Two electrons in a tilted box, in one dimension

Two electrons (ħ = m = 1) move in the continuum between hard walls at x = ±6, in the potential v(x) = 0.05x. They have the softened Coulomb repulsion w(r) = 1/√(r² + 0.25). E is the lowest singlet, and E′ the lowest triplet.

Bounds, including those on w, one-electron levels and Onsager's cost, are rounded outwards (lower ones down, upper ones up). Gaps come from the printed numbers.

The lowest one-electron levels are:
orbital | free wavenumber | energy to first order in v | certified at least
1 | (1/12)π | 0.034 + 0 | −0.049
2 | (1/6)π | 0.137 + 0 | 0.142
3 | (1/4)π | 0.308 + 0 | 0.325
4 | (1/3)π | 0.548 + 0 | 0.560
5 | (5/12)π | 0.857 + 0 | 0.864
Dropping w gives E ≥ −2 × 0.049 = −0.098, and w ≥ w(12) ≥ 0.083 raises that to −0.015.

Onsager: w is positive definite, so the two electrons with countercharges 0.5 and 0.4 at −3.5 and 1.5 have energy ≥ 0, self-terms included. In place of their repulsion, v gains 0.5w(|x + 3.5|) + 0.4w(|x − 1.5|), at a cost of ½(2 + 0.5² + 0.4²)w(0) + 0.2w(5) ≤ 2.450. The new levels give E ≥ 2 × 0.481 − 2.450 = −1.488, worse than dropping w.

A preliminary trial state gives E ≤ 0.35. Bazley's inequality w ≥ P[P(w + c)⁻¹P]⁻¹P − c holds for any projection P and shift c > 0. If P keeps the orbital products with energy under the cutoff 0.35 + c, all others stay at or above 0.35, and a finite matrix gives the bound. For the orbitals (1,1) alone, ⟨w⟩ ≈ 0.848 would become 1/1.3254 − 0.15 ≈ 0.604 at c = 0.15. The cutoff 0.5 keeps five singlets and gives 0.345. The final trial state's main configurations in the first eight orbitals have these uncertified weights.
orbitals | energy | in that matrix's lowest state | in the final trial state
(1,2) | −0.049 + 0.142 = 0.093 | 0.3530 | 0.3595
(1,1) | −2 × 0.049 = −0.098 | 0.2897 | 0.2781
(1,3) | −0.049 + 0.325 = 0.276 | 0.2168 | 0.2197
(2,2) | 2 × 0.142 = 0.284 | 0.1392 | 0.1406
(2,3) | 0.142 + 0.325 = 0.467 | 0.0013 | 0.0013
(1,4) | −0.049 + 0.560 = 0.511 | left out | 0.0003
(1,5) | −0.049 + 0.864 = 0.815 | left out | 0.0002
all others | – | under 0.0005 | 0.0003

Rayleigh–Ritz gives upper bounds, and gaps are relative to w's effect, 0.444.
c | cutoff | states | lower | upper | gap | time
0.15 | 0.5 | 5 | 0.3455 | 0.3471 | 0.36% | 40 ms
1 | 1.35 | 14 | 0.34612 | 0.34645 | 0.074% | 40 ms
3 | 3.35 | 36 | 0.346240 | 0.346315 | 0.017% | 40 ms
10 | 10.35 | 116 | 0.3462648 | 0.3462700 | 0.0012% | 60 ms
At the fixed cutoff 3.35, c = 0.15 gives 0.346045, c = 1.5 gives 0.346197, c = 3 gives 0.346240 and c = 3.3 gives only the omitted states' 3.35 − 3.3 = 0.05. Altogether 0.3462648 ≤ E ≤ 0.3462700.

The same method encloses the other state.
state | bound without w | main orbitals and weight | lower | upper | minus E
lowest triplet | 0.093 | (1,2), 85% | 0.3520283 | 0.3520318 | [0.0057583, 0.0057670]

Other repulsions give:
w | E | E′ − E
0.1/√(r² + 0.25) | [−0.01611, −0.01610] | [0.14090, 0.14092]
0.25/√(r² + 0.25) | [0.08466, 0.08467] | [0.08330, 0.08332]
0.5/√(r² + 0.25) | [0.20265, 0.20266] | [0.03182, 0.03184]
1.5/√(r² + 0.25) | [0.45436, 0.45437] | [0.00141, 0.00143]